The ground-state spin of V₁₅ as a tube of 3 stacked pentagons

All 15 sites are V⁴⁺ (s = 1/2). H = Σ J Sᵢ·Sⱼ over 25 bonds (model values, cm⁻¹):
J = 120 on 1–6, 2–7, 3–8, 4–9, 5–10, 6–11, 7–12, 8–13, 9–14, 10–15
J = 40 on 1–2, 1–5, 2–3, 3–4, 4–5, 11–12, 11–15, 12–13, 13–14, 14–15
J = 20 on 6–7, 6–10, 7–8, 8–9, 9–10
Without diagonalizing, which total spin from 1/2 to 15/2 has the least energy E(S)? M is the total Sᶻ.

Bounds are rounded outwards (lower ones down, upper ones up) unless marked “about”. Differences and the percentage come from the printed bounds.

Lieb–Mattis fails on the loop 1–2–3–4–5–1, with its 5 antiferromagnetic bonds. A best collinear state turns 2, 4, 6, 8, 10, 12, 14 down and frustrates 1–5, 6–10, 11–15, for an energy −425 + 2×25 = −375 and |M| = 1/2. A matrix-product state certifies E(1/2) ≤ −686.43. Any sector with a lower bound above that is out.

Split H − 210M into solvable pieces and their symmetry images, whose minima add up to a lower bound. S(A) sums the spins on the sites A, and a ⊗ b → c gives the sizes of two spins and of their sum. M′ is a piece's own M:
  30 S₁·S₂ − 30M′ is least at 1/2 ⊗ 1/2 → 0: 30×(−0.75) − 30×0 = −22.5; likewise S₁·S₅, S₂·S₃, S₃·S₄, S₄·S₅, S₁₁·S₁₂, S₁₁·S₁₅, S₁₂·S₁₃, S₁₃·S₁₄ and S₁₄·S₁₅
  40 S₁·S₆ − 40M′ is least at 1/2 ⊗ 1/2 → 0: 40×(−0.75) − 40×0 = −30; likewise S₂·S₇, S₃·S₈, S₄·S₉, S₅·S₁₀, S₆·S₁₁, S₇·S₁₂, S₈·S₁₃, S₉·S₁₄ and S₁₀·S₁₅
  60 S₆·S(1,11) − 90M′ is least at 1/2 ⊗ 1 → 1/2: 60×(−1) − 90×(1/2) = −105; likewise S₇·S(2,12), S₈·S(3,13), S₉·S(4,14) and S₁₀·S(5,15)
  10 S(1,7)·S(2,6) − 10M′ is least at 1 ⊗ 1 → 0: 10×(−2) − 10×0 = −20 [10 images]
Bonds in several pieces get their full J: 30 + 10 = 40 on 1–2; 60 + 40 + 2×10 = 120 on 1–6; 2×10 = 20 on 6–7 (and bonds equivalent by symmetry). The pieces' fields total 90 + 40 + 2×30 + 2×10 = 210 on 1…5, 11…15; 90 + 2×40 + 4×10 = 210 on 6…10. The sum is −10×22.5 − 10×30 − 5×105 − 10×20 = −1250, so at M = S, E(S) ≥ −1250 + 210S. That reaches −686.43 at S ≈ 2.68, and excludes S ≥ 7/2.

A moment bound minimizes ⟨H⟩ requiring only ⟨O†O⟩ ≥ 0 for spin polynomials O of a given degree (at degree 3, scalars and vectors on connected sites), and that S² acts as S(S+1) in the moments used. Optimality adds two facts about a sector's lowest state: ⟨[H, Sᵢ·Sⱼ×Sₖ]⟩ = 0, and ⟨[O, [H, O]]⟩ ≥ 0 for O = Σ c Sᵢ·Sⱼ. Certified bounds on E(S) (costs are for S = 1/2), with a dash where one wasn't run:
S | multiplets | degree 1 (10 moments, <0.1 s) ≥ | degree 2 (251, 0.3 s) ≥ | + optimality (251, 0.4 s) ≥ | + degree 3 (967, 2 s) ≥ | trial ≤
1/2 | 1430 | −1193.51 | −693.87 | −692.85 | −688.96 | −686.43
3/2 | 2002 | −1153.82 | −658.89 | −656.88 | −650.43 | −640.73
5/2 | 1638 | −1087.07 | −588.55 | – | – | –
The spins not listed are already excluded.

Degree 1 removes none; degree 2 removes S = 3/2 and 5/2. E(1/2) is enclosed to 2.53 cm⁻¹ (0.37% of 686.43). So the ground state has S = 1/2, as the collinear state suggests. The lowest level of another spin lies between −650.43 + 686.43 = 36 and −640.73 + 688.96 = 48.23 cm⁻¹ higher. In H − hM, no higher spin crosses before h = 36 cm⁻¹, about 39 T at g = 2 (0.9337 cm⁻¹ per tesla).

Uncertified, symmetrized ⟨Sᵢ·Sⱼ⟩ at S = 1/2 in the last relaxation (trial state in brackets), for one bond of each symmetry class: −0.23 (−0.23) on 1–2, −0.49 (−0.49) on 1–6, −0.11 (−0.11) on 6–7.